The spin of six strongly repelling electrons on a seven-site cluster with 14 bonds

The seven sites have one orbital each, and the 14 bonds are 1–2–3–4–5, 1–3, 1–4, 1–5, 1–7, 2–4, 2–5, 2–6, 2–7, 3–5 and 3–6. The Hamiltonian is H = −t Σ hᵢⱼ + U Σ nᵢ↑nᵢ↓, where hᵢⱼ = Σσ (c†ᵢσ cⱼσ + h.c.) hops along a bond. Here t = 1, so energies are in units of t.

This finite Hubbard model holds six electrons, and E(S) is its lowest energy with total spin S. Which spin does the ground state have at large U, and from which U on can that be proved?

Each U that suffices for the proof is rounded up, as are bounds marked ≤. Ratios come from the printed numbers.

The one-electron levels are −4.38762, −0.61803, −0.48646, 1 (twice), 1.61803 and 1.87408. The fully polarized state fills the lowest six, for an energy of −1.8741 at any U. There is one hole, and the product of the matrix elements −t is negative around the loop through sites 1, 2 and 3, so Nagaoka's sign condition fails. Let T be the hopping, P project on states with no doubly occupied site, and Q = 1 − P. At U = ∞ only PTP is left.

S | multiplets in P | in Q | lowest of T | lowest of PTP
0 | 35 | 455 | −10.9842 | −2.77468
1 | 63 | 525 | −9.4978 | −2.74021
2 | 35 | 105 | −7.8797 | −2.60107
3 | 7 | 0 | −1.8741 | −1.87408

The singlet wins at U = ∞, and since that state feels no repulsion, its energy E* ≈ −2.77468 is an upper bound at every U. For another spin, let γ be the height of PTP above E*, and κ the depth of T below E*, so that Q(H − E*)Q ≥ U − κ. With B = QTP, the Schur complement shows that this spin lies above E* once U > κ + ‖B(PTP − E*)⁻¹B†‖, and more crudely once U > κ + ‖B‖²/γ. For S = 1 the crude value is about 6.7231 + 24.57/0.03447. Keeping all of QHQ gives the exact U at which the spin passes E*. Each value is rounded up and verified (0.3 s in all), and covers every larger U. S = 3 has no states in Q, and stays above E*.

S | κ | γ | ‖B‖² | U that suffices: crude | with the resolvent | with all of QHQ
1 | 6.7231 | 0.03447 | 24.57 | 720 | 675 | 667
2 | 5.1050 | 0.17361 | 18.55 | 112 | 107 | 101

So the ground state is a singlet for every U ≥ 667. The crude test asks for 1.08 times that, and the resolvent for 1.01 times. The singlet's own energy is lower at finite U, and an upper bound found at one U holds for all smaller U. Using it in place of E* extends the proof a step at a time.

from U | E(0) ≤ | first other spin to reach it | proved down to U
667 | −2.8126 | 1 | 318
318 | −2.8542 | 1 | 202
202 | −2.8998 | 1 | 144
144 | −2.9498 | 1 | 110
110 | −3.0035 | 1 | 86.8
86.8 | −3.0639 | 1 | 70.5
70.5 | −3.1298 | 1 | 58.4
58.4 | −3.2019 | 1 | 49.1

Together these prove S = 0 for all U ≥ 49.1, where we stop. Uncertified values of E(S) − E*, for the spins that depend on U, are:

U | S = 0 | S = 1 | S = 2
10 | −2.167 | −1.957 | −1.420
20 | −1.188 | −1.056 | −0.673
50 | −0.497 | −0.419 | −0.173
100 | −0.252 | −0.194 | −0.001
200 | −0.126 | −0.080 | 0.086
500 | −0.051 | −0.011 | 0.139
1000 | −0.025 | 0.011 | 0.156

Other electron numbers N < 7 go the same way.

N | E* | other S | κ | γ | ‖B‖² | U with the resolvent | with all of QHQ
2 | −7.0011 (S = 0) | 1 | −1.9955 | 1.9955 | 0.00 | 0 | 0
3 | −7.0999 (S = 1/2) | 3/2 | −1.6078 | 1.6078 | 0.00 | 0 | 0
4 | −6.8251 (S = 1) | 0 | 3.1862 | 0.0630 | 23.93 | 320 | 312
4 | the same | 2 | −2.3330 | 2.3330 | 0.00 | 0 | 0
5 | −4.9005 (S = 1/2) | 3/2 | 3.9792 | 0.1193 | 20.56 | 173 | 167
5 | the same | 5/2 | −1.4084 | 1.4084 | 0.00 | 0 | 0